The second heavy-hole miniband of a Ge/SiGe superlattice with ten layers in 22.2 nm

At zero in-plane momentum, a heavy hole's envelope u(z) has H = −(d/dz) p (d/dz) + V, with p = (38.1/m) meV nm² for a relative mass m. These model layers repeat without end:

layer | material | d (nm) | V (meV) | m
1 | Si0.3Ge0.7 | 1.5 | 210 | 0.22
2 | Ge | 3.5 | 0 | 0.2
3 | Si0.3Ge0.7 | 1.2 | 210 | 0.22
4 | Ge | 3.5 | 0 | 0.2
5 | Si0.3Ge0.7 | 0.5 | 210 | 0.22
6 | Si0.15Ge0.85 | 4 | 100 | 0.21
7 | Si0.3Ge0.7 | 1 | 210 | 0.22
8 | Ge | 3.5 | 0 | 0.2
9 | Si0.3Ge0.7 | 0.5 | 210 | 0.22
10 | Ge | 3 | 0 | 0.2

Enclose miniband 2 for all Bloch vectors, in meV.

All bounds are rounded outwards (lower ones down, upper ones up). Widths, gaps and percentages come from the printed bounds.

A free (Neumann) cut lets u jump, so it can only lower the levels. A hard (Dirichlet) one forces u = 0, and can only raise them. Neither leaves any dependence on the Bloch vector. Cutting all ten interfaces leaves boxes with levels V + p(jπ/d)², from j = 0 if free and j = 1 if hard. Here p ≈ 173.18, 190.5, 173.18, 190.5, 173.18, 181.4, 173.18, 190.5, 173.18, 190.5 and pπ²/d² ≈ 759.7, 153.5, 1187, 153.5, 6837, 111.9, 1709, 153.5, 6837, 208.9. Rounded outwards, the free levels start 0, 0, 0 and the hard ones 154, 154, 154.

Cutting through the middles of layers 1, 3, 5, 7 and 9 leaves five wells.

between layers | lowest free levels ≥ | lowest hard levels ≤
1 and 3 | 42.63 | 83.12, 332.13
3 and 5 | 31.02, 171.33 | 99.57, 398.56
5 and 7 | 114.86 | 179.17
7 and 9 | 29.32, 169.93 | 103.24
9 and 1 | 38.87 | 120.71

Sorted, these put miniband 2 in [31.02, 99.57] and miniband 3 above 38.87, which doesn't separate them.

Each level is certified by a count. A layer's solution with end values u and w gives ⟨H − E⟩ = a(u² + w²) − 2buw, where q = √(|E − V|/p), a = pq cot qd and b = pq/sin qd (hyperbolic if E < V). Adding these forms gives an exact Schur complement, a cyclic matrix in which neighbouring interfaces couple by −b (the last by +b if u is antiperiodic). So the levels below E number Σ ⌊qd/π⌋, over layers with E > V, plus that matrix's negative pivots (Wittrick–Williams).

By Floquet theory the bottom of miniband 2 is the second antiperiodic level. At E = 47.72, with p and q unrounded in the later columns:

layer | E − V | q | qd | a | b
1 | −162.28 | 0.9680 | 1.452 | 187.082 | 83.040
2 | 47.72 | 0.5005 | 1.752 | −17.443 | 96.927
3 | −162.28 | 0.9680 | 1.162 | 204.052 | 116.333
4 | 47.72 | 0.5005 | 1.752 | −17.443 | 96.927
5 | −162.28 | 0.9680 | 0.484 | 372.997 | 333.201
6 | −52.28 | 0.5368 | 2.147 | 100.086 | 23.067
7 | −162.28 | 0.9680 | 0.968 | 224.172 | 148.825
8 | 47.72 | 0.5005 | 1.752 | −17.443 | 96.927
9 | −162.28 | 0.9680 | 0.484 | 372.997 | 333.201
10 | 47.72 | 0.5005 | 1.501 | 6.618 | 95.574

From the interface before layer 1, the diagonal is 193.700, 169.639, 186.609, 186.609, 355.554, 473.083, 324.258, 206.729, 355.554, 379.615 and the corner entry 95.574. These rounded entries have pivots 194, 134, 117, 70.5, 222, −26.5, 344, 142, 290, 0.86, of the same signs as the exact ones, so the count is 0 + 1 = 1 and the bottom is above 47.72.

The top of miniband 2 is the second periodic level. At E = 48.39:

layer | E − V | q | qd | a | b
1 | −161.61 | 0.9660 | 1.449 | 186.8187 | 83.1462
2 | 48.39 | 0.5040 | 1.764 | −18.7841 | 97.8322
3 | −161.61 | 0.9660 | 1.159 | 203.8245 | 116.4324
4 | 48.39 | 0.5040 | 1.764 | −18.7841 | 97.8322
5 | −161.61 | 0.9660 | 0.483 | 372.8888 | 333.2539
6 | −51.61 | 0.5334 | 2.133 | 99.5185 | 23.2465
7 | −161.61 | 0.9660 | 0.966 | 223.9729 | 148.9159
8 | 48.39 | 0.5040 | 1.764 | −18.7841 | 97.8322
9 | −161.61 | 0.9660 | 0.483 | 372.8888 | 333.2539
10 | 48.39 | 0.5040 | 1.512 | 5.6517 | 96.1782

From the interface before layer 1, the diagonal is 192.4704, 168.0346, 185.0404, 185.0404, 354.1047, 472.4073, 323.4914, 205.1888, 354.1047, 378.5405 and the corner entry −96.1782. These rounded entries have pivots 192, 132, 113, 64.6, 206, −66.6, 332, 138, 285, −0.022, of the same signs as the exact ones, so the count is 0 + 2 = 2 and the top is below 48.39.

Bisecting on the same count gives the levels for each choice of cut:

cut at | bottom ≥ | top ≤ | excess over the last row's width | time
every interface | 0 | 154 | 2.3×10⁴% | –
every barrier | 31.02 | 99.57 | 1.0×10⁴% | 0.6 s
middle of layer 1 only | 44.29 | 49.66 | 710% | 0.2 s on average
middle of layer 2 only | 43.9 | 55.2 | 1604% | –
middle of layer 3 only | 46.4 | 65.7 | 2811% | –
middle of layer 4 only | 46.0 | 58.0 | 1710% | –
middle of layer 5 only | 40.3 | 53.8 | 1936% | –
middle of layer 6 only | 47.35 | 48.72 | 107% | –
middle of layer 7 only | 47.31 | 49.55 | 238% | –
middle of layer 8 only | 47.6 | 60.5 | 1846% | –
middle of layer 9 only | 41.4 | 66.1 | 3625% | –
middle of layer 10 only | 45.50 | 55.48 | 1405% | –
no cut | 47.727 | 48.390 | – | 0.2 s

The free cut in layer 5 loses about 7.4 at the bottom. Adding γu² just after it and subtracting γu² just before it changes nothing in the uncut crystal, but makes the bound 44.423 at γ = −59, 47.523 at γ = −120 and 39.751 at γ = −230 meV nm. These γ are chosen from the uncut crystal's edge state, as about half, once and twice its p(du/dz)/u ≈ −117 there.

With no cut, the bottom is also at most 47.728 and the top at least 48.389, so the width lies in [0.661, 0.663]. Miniband 1 ends in [39.747, 39.748], so the gap below lies in [7.979, 7.981]. Miniband 3 starts in [66.448, 66.449], so the gap above lies in [18.058, 18.060].